A three-state model of the valence s population of Ga in GaH₂⁻, bounded by hand

GaH₂⁻ lies in the yz plane, with z pointing from Ga along the bisector of its two equal bonds. It has Ga–H = 1.73 Å and ∠HGaH = 92°. Take the Coulomb Hamiltonian Ĥ of 6 electrons (28 more are frozen) in 6 orbitals: 8a₁² 4b₂² 9a₁² of Hartree–Fock (RHF) in aug-cc-pVDZ, and the 3 virtual combinations closest to the STO-3G space. A is the valence s population of Ga, the number of electrons in that atomic orbital. Atomic orbitals are the valence STO-3G functions, projected on the active orbitals and Löwdin-orthogonalized.

Keep only the RHF determinant Φ and the normalized parts 9a₁² → 4b₁² of ĤΦ and 9a₁ → 10a₁ of AΦ. In that order, rounding defines a finite model. With rows separated by semicolons, the energy above Φ's, in 0.01 Eh, is
H = [0, 3, 0; 3, 38, 1; 0, 1, 50],
and A = 1.7471 + 0.01B, with
B = [0, 0, 29; 0, −65, 0; 29, 0, −20].
Enclose ⟨B⟩ in the lowest eigenvector ψ of H, whose eigenvalue is E₀. Bounds are rounded outwards.

The bounds on s² and 2sΔ, and the second proof's energy U, are rounded up before they are used. Widths and the percentage come from the printed numbers.

Without its first row and column, H has Gershgorin discs that start at 38 − 1 = 37 and 50 − 1 = 49. By interlacing, its second eigenvalue is at least β = 37. The discs of B give −65 ≤ B ≤ 29. A trial vector with mean energy U and variance σ² is within an angle of ψ whose sine s obeys s² ≤ σ²/(σ² + (β − U)²). If B has mean b and variance Δ² in it, splitting ψ along and across it gives b − 2sΔ − s²(b + 65) ≤ ⟨B⟩ ≤ b + 2sΔ + s²(29 − b).

Φ itself has U = b = 0, σ² = 3² = 9 and Δ² = 29² = 841. So s² ≤ 9/(9 + 37²) ≈ 0.00654, 2sΔ ≤ 4.70, and ⟨B⟩ lies in [−6, 5].

First-order perturbation theory gives (1, −3/38, 0/50), and 20 times that rounds to v = (20, −2, 0). Then v·v = 404, Hv = (−6, −16, −2) and Bv = (0, 130, 580), so U = −88/404 ≈ −0.217822, σ² = 296/404 − U² ≈ 0.68523, b = −260/404 ≈ −0.644 and Δ² = 353300/404 − b² ≈ 874.1. So s² ≤ 0.68523/(0.68523 + 37.218²) ≈ 0.000495, 2sΔ ≤ 1.32, and ⟨B⟩ lies in [−2.0, 0.7].

Correcting each entry but the first by its residual over H_ii − U gives (20, −2 + 16.4/38.2, 2/50.2), and 5 times that rounds to v = (100, −8, 0). Then v·v = 10064, Hv = (−24, −4, −8) and Bv = (0, 520, 2900), so U = −2368/10064 ≈ −0.23529412, σ² = 656/10064 − U² ≈ 0.0098195, b = −4160/10064 ≈ −0.413 and Δ² = 8680400/10064 − b² ≈ 862.3. So s² ≤ 0.0098195/(0.0098195 + 37.235²) ≈ 7.09×10⁻⁶, 2sΔ ≤ 0.157, and ⟨B⟩ lies in [−0.58, −0.25].

Correcting each entry but the first by its residual over H_ii − U gives (100, −8 + 5.9/38.2, 8/50.2), and 5 times that rounds to v = (500, −39, 1). Then v·v = 251522, Hv = (−117, 19, 11) and Bv = (29, 2535, 14480), so U = −59230/251522 ≈ −0.235486359, σ² = 14171/251522 − U² ≈ 0.00088717, b = −69885/251522 ≈ −0.278 and Δ² = 216097466/251522 − b² ≈ 859.1. So s² ≤ 0.00088717/(0.00088717 + 37.235²) ≈ 6.40×10⁻⁷, 2sΔ ≤ 0.0469, and ⟨B⟩ lies in [−0.325, −0.230].

A second proof needs no gap. If H + λB − L is positive, its mean in ψ gives λ⟨B⟩ ≥ L − E₀ ≥ L − U, with U = −0.23548 from the last v. Each L is just under the lowest eigenvalue of H + λB, found numerically, at the best of 12 round λ of each sign. For λ = 0.001 and L = −0.23584 that matrix is [0.23584, 3, 0.029; 3, 38.17084, 1; 0.029, 1, 50.21584]. Eliminating from the last row up, exactly but shown rounded, leaves [0.235823, 2.999422; 2.999422, 38.150926], and finally 0.235823 − 2.999422²/38.150926 ≈ 9×10⁻⁶. All pivots are positive, so ⟨B⟩ ≥ (−0.23584 + 0.23548)/0.001 = −0.36.

For λ = −0.001 and L = −0.23522 that matrix is [0.23522, 3, −0.029; 3, 38.30022, 1; −0.029, 1, 50.25522]. Eliminating from the last row up, exactly but shown rounded, leaves [0.235203, 3.000577; 3.000577, 38.280322], and finally 0.235203 − 3.000577²/38.280322 ≈ 5×10⁻⁶. All pivots are positive, so ⟨B⟩ ≤ (−0.23522 + 0.23548)/(−0.001) = −0.26.

The overlap of the first proof's intervals is 1.3 times narrower than the second's interval. Together they put ⟨B⟩ in [−0.325, −0.26], and this model's ⟨A⟩ in [1.74385, 1.7445]. Diagonalization (uncertified) gives E₀ = −0.23551, a second eigenvalue of 38.2 against β = 37, and ⟨B⟩ = −0.308, of whose size the width is 21%. With all ¹A₁ states of these orbitals, ⟨A⟩ would be 1.737; the bounds cover neither the truncation nor the rounding.